Temple and Lehmann bounds for the Cornell potential for bottom–charm mesons in the s wave

In the continuum in three dimensions, H = −0.4∇² + V(r), in GeV and GeV⁻¹, for a reduced mass of 1.25, with V(r) = −0.4/r + 0.15r. Bound the lowest level E with ℓ = 0, using N-term polynomials in r times r e^(−0.9r) or in r² times r e^(−0.25r²) as reduced radial functions. Errors are relative to the kinetic energy.

Bounds are rounded outwards (lower ones down, upper ones up), and Temple's parameter ρ is rounded down. Errors and the gap come from the printed numbers.

Temple's bound, E ≥ ⟨H⟩ − σ²/(ρ − ⟨H⟩) with σ² = ⟨H²⟩ − ⟨H⟩², follows from (H − E)(H − ρ) ≥ 0. It needs a ρ above ⟨H⟩ and no higher than the rest of this sector's spectrum. Interval arithmetic shows V ≥ 0.7348 − 1.3/r. That Coulomb potential, a constant plus 0.4[−b/r] with b = 3.25, adds 0.4[−b²/(2n + 2)²] to that constant for n nodes. It therefore has its second level at 0.7348 + 0.4[−(3.25/4)²] ≈ 0.4707, so take ρ = 0.47. For reference, node counting gives 0.201382901 < E < 0.201382902, with a kinetic energy near 0.291. The tables give the N-term Ritz upper bound, that state's variance and Temple bound, and Lehmann's lower bound. Brackets give errors from the middle of the node count's interval.

For u = r e^(−0.9r), Hu/u = 0.32/r − 0.324 + 0.15r. ⟨1/r⟩ = 0.9 and ⟨r⟩ = 5/3 ≈ 1.666667, so ⟨H⟩ ≈ 0.214000. The square is 0.1024/r² − 0.20736/r + 0.200976 − 0.0972r + 0.0225r², so ⟨H²⟩ ≈ 0.165888 − 0.186624 + 0.200976 − 0.162000 + 0.083333 ≈ 0.101573 and σ² ≈ 0.05578. Temple subtracts 0.05578/0.2560 ≈ 0.2179.
With u normalized and ru added, the matrices of 1, H and H² are S ≈ [[1, 1.66667], [1.66667, 3.7037]], H ≈ [[0.214, 0.335556], [0.335556, 1.27654]] and G ≈ [[0.101573, −0.0561185], [−0.0561185, 0.93196]]. From the unrounded entries, Ritz's equation is λ² − 1.02667λ + 0.173429 ≈ 0. Lehmann's bound, the best Temple bound in the span, is the root below ρ of det(G − ρH − λ(H − ρS)), here λ² − 3.39102λ + 0.555812 ≈ 0.
N | Ritz | its σ² | its Temple bound | Lehmann
1 | 0.214 (4.3%) | 0.0558 | −0.004 (71%) | −0.004 (71%)
2 | 0.2132 (4.1%) | 0.0409 | 0.053 (51%) | 0.172 (10%)
3 | 0.20253 (0.39%) | 0.00156 | 0.1966 (1.6%) | 0.1988 (0.89%)
4 | 0.20152 (0.047%) | 0.00178 | 0.1948 (2.3%) | 0.1998 (0.54%)
6 | 0.201398 (0.0052%) | 0.0000627 | 0.20116 (0.077%) | 0.201304 (0.027%)
8 | 0.20138371 (0.00028%) | 0.00001736 | 0.201319 (0.022%) | 0.201371 (0.0041%)
At N = 8 (50 ms), the Ritz state's innermost 1% of probability carries 85% of σ², and its outermost 1% carries 3%. The node count's ρ = 0.67 would take Lehmann's bound to 0.2013816 (0.00045%).

For u = r e^(−0.25r²), Hu/u = −0.4/r + 0.6 + 0.15r − 0.1r². ⟨1/r⟩ = √2/√π ≈ 0.797885, ⟨r⟩ = 2√2/√π ≈ 1.59577 and ⟨r²⟩ = 3, so ⟨H⟩ ≈ 0.220212. The square is 0.16/r² − 0.48/r + 0.24 + 0.26r − 0.0975r² − 0.03r³ + 0.01r⁴, so ⟨H²⟩ ≈ 0.160000 − 0.382985 + 0.240000 + 0.414900 − 0.292500 − 0.191492 + 0.150000 ≈ 0.09792 and σ² ≈ 0.04943. Temple subtracts 0.04943/0.2498 ≈ 0.1979.
Adding r²u gives S ≈ [[1, 3], [3, 15]], H ≈ [[0.220212, 0.619154], [0.619154, 6.49154]] and G ≈ [[0.0979231, 0.178992], [0.178992, 4.56912]]. From the unrounded entries, Ritz's equation is λ² − 1.01330λ + 0.174360 ≈ 0. Lehmann's is λ² − 1.13852λ + 0.0432391 ≈ 0.
N | Ritz | its σ² | its Temple bound | Lehmann
1 | 0.221 (6.7%) | 0.0494 | 0.022 (62%) | 0.022 (62%)
2 | 0.220 (6.4%) | 0.0474 | 0.030 (59%) | 0.039 (56%)
3 | 0.2073 (2.0%) | 0.03736 | 0.065 (47%) | 0.093 (37%)
4 | 0.2066 (1.8%) | 0.0370 | 0.066 (47%) | 0.093 (37%)
6 | 0.2042 (0.97%) | 0.0329 | 0.080 (42%) | 0.106 (33%)
8 | 0.2033 (0.66%) | 0.0301 | 0.090 (38%) | 0.114 (30%)
At N = 8 (50 ms), the Ritz state's innermost 1% of probability carries 83% of σ², and its outermost 1% carries 1%.

With ρ = 0.47, the tables give at best 0.201371 ≤ E ≤ 0.20138371, a gap of 0.0044%.